Electrons at fillings 1/5, 2/5 and 3/5 of bilayer graphene's N = 2 Landau level, between two metal gates

Spin-polarized electrons on the infinite plane are confined to bilayer graphene's N = 2 Landau level, with ν particles per flux quantum. Lengths are in magnetic lengths ℓ, and energies in e²/ℓ. Metal planes lie at distance 0.8 on both sides. The pair potential is v(r) = Σⱼ (−1)ʲ/√(r² + 2.56j²), summed over all integers j, with transform v̂(k) = 2π tanh(0.8k)/k. The level's form factor is F = 1 − (1/2)x + (1/16)x², with x = k². We bound ε, the least interaction energy per particle less the uniform mean field, in this projected model.

Bounds are rounded outwards: lower ones and their terms down, and upper ones (the trial states' energies) up. Gaps and percentages come from the printed numbers.

The guiding centres Rⱼ have a structure factor s = ⟨|Σⱼ exp(ik·Rⱼ)|²⟩/N ≥ 0, averaged over angles and without the mean density's peak. Write x = k² and [f] = ∫s f exp(−x/2) dx. A particle has on average aₘ = 2ν − 2(−1)ᵐ + [Lₘ] ≥ 0 partners of relative angular momentum m, with Laguerre's Lₘ(x). The statistics make aₘ = 0 for even m. Pairs of holes can't be negative in number either, so aₘ ≥ 8 − 4/ν for odd m. With U = (1 − (1/2)x + (1/16)x²)² v̂/(4π), ε = ε₀ + [U]/2, where ε₀ = −½∫U exp(−x/2) dx = −0.13572, rounded down. Since s ≥ 0, any W ≤ U has [W] ≤ [U]. A certificate is a W whose moment the constraints bound from below. Interval arithmetic proves each inequality for all x > 0.

Those are the pair constraints. For three-fermion operators O, ⟨O†O + OO†⟩ ≥ 0 gives matrix conditions on the same unknowns. T2 is for a pair with odd m and a hole with angular momentum j about it, up to some m + j. Its diagonal is aₘ/4 + [ψ] ≥ 1, where ψ = 2(i!/(i + l)!) xˡ Lᵢ⁽ˡ⁾(x)² exp(−x/2), i = min(m, j) and l = |m − j|. T1 is for three particles, up to some total angular momentum, and starts with 3a₁ + a₃ ≥ 16 − 16/(3ν).

ν = 1/5.
W = 0.1469L₀ + 0.0825L₁ + 0.0521L₂ + 0.0123L₃ + 0.0176L₄ + 0.0031L₅ = 0.3145 − 0.3095x + 0.2256x²/2 − 0.1137x³/6 + 0.0331x⁴/24 − 0.0031x⁵/120 ≤ U

x | 0.5 | 1 | 1.5 | 2 | 4 | 5.7 | 10 | 13.8
U | 0.2123 | 0.1051 | 0.0469 | 0.0179 | 0 | 0.0065 | 0.7904 | 4.824
W | 0.1857 | 0.1002 | 0.0469 | 0.0163 | −0.0049 | 0.0062 | 0.7578 | 4.813

So [W] = 0.2374 − 0.629ν + 0.0825a₁ + 0.0123a₃ + 0.0031a₅, and ε ≥ −0.13572 + 0.05580 = −0.07992.

ν = 2/5.
W = 0.0761L₀ + 0.0394L₁ + 0.0279L₂ + 0.0119L₄ + 0.001L₅ = 0.1563 − 0.1478x + 0.1093x²/2 − 0.0576x³/6 + 0.0169x⁴/24 − 0.001x⁵/120 ≤ U

x | 0.5 | 1 | 2 | 2.7 | 4 | 6.7 | 10 | 15
U | 0.2123 | 0.1051 | 0.0179 | 0.0029 | 0 | 0.0388 | 0.7904 | 7.353
W | 0.0949 | 0.0542 | 0.0135 | 0.0029 | −0.0032 | 0.0384 | 0.7516 | 7.156

So [W] = 0.151 − 0.3126ν + 0.0394a₁ + 0.001a₅, and ε ≥ −0.13572 + 0.01298 = −0.12274.

ν = 3/5. Use the same certificate.

So [W] ≥ 0.01730 + 0.0394(a₁ − 4/3) + 0.001(a₅ − 4/3), and ε ≥ −0.13572 + 0.00865 = −0.12707.

Upper bounds come from Hartree–Fock states. Uniform occupation gives νε₀, and each density wave adds its direct energy less its exchange. Laughlin's 1/p state has aₘ = 0 for m < p, so its energy is at most the largest that the constraints then allow. Each crystal starts as named and is iterated towards self-consistency, which changes its pattern where marked. Five crystals that converged poorly are left out.

State | ν = 1/5 | ν = 2/5 | ν = 3/5
uniform occupation | −0.0271 | −0.0542 | −0.0814
stripes | −0.0615 (period 4.7) | −0.0909 (period 4) | −0.1058 (period 4)
triangular Wigner crystal | −0.0731 | −0.0987 | −0.1110 (of holes)
triangular crystal of 2-particle bubbles | −0.0665 (relaxed to a honeycomb) | −0.0846 | −0.1017 (of holes)
Laughlin fluid | −0.0634 (1/5) | – | –
domains of Laughlin's 1/3 and 2/3 | – | −0.0810 | −0.0992

Optimized lower bounds follow, first from the pair constraints up to a given m, and last with one group of them left out.

Constraints | ν = 1/5 | ν = 2/5 | ν = 3/5 | Time
s ≥ 0 alone | −0.1358 | −0.1358 | −0.1358 | –
m ≤ 1 | −0.1315 | −0.1357 | −0.1357 | 0.03 s
m ≤ 3 | −0.1051 | −0.1318 | −0.1331 | 0.05 s
m ≤ 5 | −0.0798 | −0.1226 | −0.1270 | 0.05 s
m ≤ 7 | −0.0785 | −0.1219 | −0.1265 | 0.05 s
m ≤ 11 | −0.0785 | −0.1219 | −0.1265 | 0.09 s
m ≤ 15 | −0.0784 | −0.1217 | −0.1264 | 0.1 s
m ≤ 19 | −0.0783 | −0.1217 | −0.1264 | 0.1 s
pairs and T1 to 15 | −0.0783 | −0.1212 | −0.1261 | 0.2 s
pairs and T2 to 4 | −0.0783 | −0.1217 | −0.1264 | 0.1 s
pairs and T2 to 10 | −0.0781 | −0.1172 | −0.1234 | 0.6 s
pairs and T1 to 15 and T2 to 16 | −0.0776 | −0.1162 | −0.1227 | 1.3 s
m ≤ 19 without the statistics' zeros | −0.0784 | −0.1222 | −0.1268 | –
m ≤ 19 without aₘ ≥ 0 | −0.1321 | −0.1330 | −0.1264 | –
m ≤ 19 without hole pairs | – | – | −0.1339 | –

With gaps relative to the best trial state's gain over uniform occupation:
At ν = 1/5, −0.0776 ≤ ε ≤ −0.0731 (9.8%); T1 and T2 close 13% of the gap that pairs leave.
At ν = 2/5, −0.1162 ≤ ε ≤ −0.0987 (39%); T1 and T2 close 24% of the gap that pairs leave.
At ν = 3/5, −0.1227 ≤ ε ≤ −0.1110 (40%); T1 and T2 close 24% of the gap that pairs leave.

The first amplitudes at the relaxations' optima are uncertified, and 0 means under 0.0005.

m | 1 | 3 | 5 | 7
pseudopotential Vₘ | 0.0998 | 0.0221 | 0.00805 | 0.00160
ν = 1/5: aₘ with pair constraints | 0 | 0 | 0 | 0.83
with T1 and T2 | 0 | 0 | 0 | 2.33
in the best trial state | 0.01 | 0.17 | 0.71 | 1.38
ν = 2/5: aₘ with pair constraints | 0 | 2.83 | 0.89 | 4.29
with T1 and T2 | 0.05 | 3.04 | 1.66 | 0.71
in the best trial state | 0.58 | 2.01 | 2.11 | 1.28
ν = 3/5: aₘ with pair constraints | 1.33 | 3.22 | 1.93 | 4.19
with T1 and T2 | 1.37 | 3.36 | 2.44 | 1.80
in the best trial state | 1.72 | 2.68 | 2.74 | 2.19